A relativistic kinetic energy with a quartic potential in three dimensions

(a) A particle in three dimensions has H = √(p² + M²) + V with M = 2 and V = r⁴/2 (ħ = c = 1). Enclose its lowest energy E₀ with angular momentum ℓ = 3.
(b) As in (a), with V = r⁴.
(c) As in (a), with V = 4r⁴.

Bounds are rounded outwards (lower ones down, upper ones up), and Kato's constant is rounded down. Gaps and percentages come from the rounded numbers as printed.

(a) Writing ψ = r³Yf(r), with Y a spherical harmonic, makes f a radial function in 9 dimensions, on which |p| acts as it does there. As e^(−t|p|) preserves positivity, Barta's |p| ≥ (|p|φ)/φ holds for φ > 0. On the Poisson kernel b(b² + r²)^(−5), and on its integral over b, |p| acts as −∂/∂b. By Cauchy–Schwarz, √(p² + M²) ≥ k|p| + M√(1 − k²) for 0 ≤ k ≤ 1.

Kato's inequality has the constant 9π/8 > 7/2 here, so |p| ≥ (7/2)/r. With k = 4/5 and U = V + (4/5)((7/2)/r),
  r(U − 16/5) = r⁵/2 − 16r/5 + 14/5 = r(r − 1)²(r²/2 + r + 3/2) + 2(r − 47/40)² + 31/800 ≥ 0
so E₀ ≥ 16/5 + 6/5 = 22/5 = 4.4.

φ = (1 + r²)^(−4) gives |p| ≥ 8/(1 + r²). With k = 12/13 and U = V + (12/13)(8/(1 + r²)),
  (r² + 1)(U − 81/20) = r⁶/2 + r⁴/2 − 81r²/20 + 867/260 = (1/2)r²(r² − 11/8)² + (15/8)(r² − 4/3)² + 3r²/640 + 1/780 ≥ 0
so E₀ ≥ 81/20 + 10/13 = 1253/260 > 4.81.

φ = (9/4 + r²)^(−5) gives |p| ≥ (27/2 − 2r²/3)/(9/4 + r²). With k = 12/13 and U = V + (12/13)((27/2 − 2r²/3)/(9/4 + r²)),
  (4r² + 9)(U − 102/25) = 2r⁶ + 9r⁴/2 − 6104r²/325 + 4266/325 = (r² − 1)²(2r² + 1/2) + 8(r² − 5/4)² + 71r²/325 + 41/325 ≥ 0
so E₀ ≥ 102/25 + 10/13 = 1576/325 > 4.84.

Upper bound. The state f = e^(−a²r²/2) has ⟨H⟩ ≤ √(9a²/2 + 4) + 99/(8a⁴), by concavity of the root. That is least near a = 1.92, and a = 2 gives E₀ ≤ √22 + 99/128 < 5.47.

So 4.84 ≤ E₀ ≤ 5.47, a gap of 19% of the height above M + min V (3.36). Numerically (uncertified) E₀ ≈ 5.362. On the same scale the lower bounds 4.40, 4.81 and 4.84 miss it by 29%, 16% and 16%, and the upper by 3.2%.

(b) Kato's inequality has the constant 9π/8 > 7/2 here, so |p| ≥ (7/2)/r. With k = 12/13 and U = V + (12/13)((7/2)/r),
  r(U − 25/6) = r⁵ − 25r/6 + 42/13 = r(r − 1)²(r² + 2r + 3) + 4(r − 43/48)² + 155/7488 ≥ 0
so E₀ ≥ 25/6 + 10/13 = 385/78 > 4.93.

φ = (1 + r²)^(−4) gives |p| ≥ 8/(1 + r²). With k = 12/13 and U = V + (12/13)(8/(1 + r²)),
  (r² + 1)(U − 14/3) = r⁶ + r⁴ − 14r²/3 + 106/39 = r²(r² − 1)² + 3(r² − 17/18)² + 59/1404 ≥ 0
so E₀ ≥ 14/3 + 10/13 = 212/39 > 5.43.

φ = (16/9 + r²)^(−5) gives |p| ≥ (12 − 3r²/4)/(16/9 + r²). With k = 12/13 and U = V + (12/13)((12 − 3r²/4)/(16/9 + r²)),
  (9r² + 16)(U − 14/3) = 9r⁶ + 16r⁴ − 627r²/13 + 976/39 = 9r²(r² − 1)² + 34(r² − 186/221)² + 8120/8619 ≥ 0
so E₀ ≥ 14/3 + 10/13 = 212/39 > 5.43.

Upper bound. The state f = e^(−a²r²/2) has ⟨H⟩ ≤ √(9a²/2 + 4) + 99/(4a⁴), by concavity of the root. That is least near a = 2.19, and a = 7/3 gives E₀ ≤ √114/2 + 8019/9604 < 6.18.

So 5.43 ≤ E₀ ≤ 6.18, a gap of 19% of the height above M + min V (4.03). Numerically (uncertified) E₀ ≈ 6.029. On the same scale the lower bounds 4.93, 5.43 and 5.43 miss it by 27%, 15% and 15%, and the upper by 3.7%.

(c) φ = (4/9 + r²)^(−4) gives |p| ≥ (16/3)/(4/9 + r²). With k = 12/13 and U = V + (12/13)((16/3)/(4/9 + r²)),
  (9r² + 4)(U − 92/15) = 36r⁶ + 16r⁴ − 276r²/5 + 3856/195 = (r² − 7/12)²(36r² + 58) + 13r²/60 + 179/4680 ≥ 0
so E₀ ≥ 92/15 + 10/13 = 1346/195 > 6.90.

φ = (1 + r²)^(−5) gives |p| ≥ (9 − r²)/(1 + r²). With k = 12/13 and U = V + (12/13)((9 − r²)/(1 + r²)),
  (r² + 1)(U − 31/5) = 4r⁶ + 4r⁴ − 463r²/65 + 137/65 = 4r²(r² − 1/2)² + 8(r² − 33/65)² + 193/4225 ≥ 0
so E₀ ≥ 31/5 + 10/13 = 453/65 > 6.96.

Upper bound. The state f = e^(−a²r²/2) has ⟨H⟩ ≤ √(9a²/2 + 4) + 99/a⁴, by concavity of the root. That is least near a = 2.88, and a = 3 gives E₀ ≤ √178/2 + 11/9 < 7.90.

So 6.96 ≤ E₀ ≤ 7.90, a gap of 16% of the height above M + min V (5.72). Numerically (uncertified) E₀ ≈ 7.716. On the same scale the lower bounds 6.90 and 6.96 miss it by 14% and 13%, and the upper by 3.2%.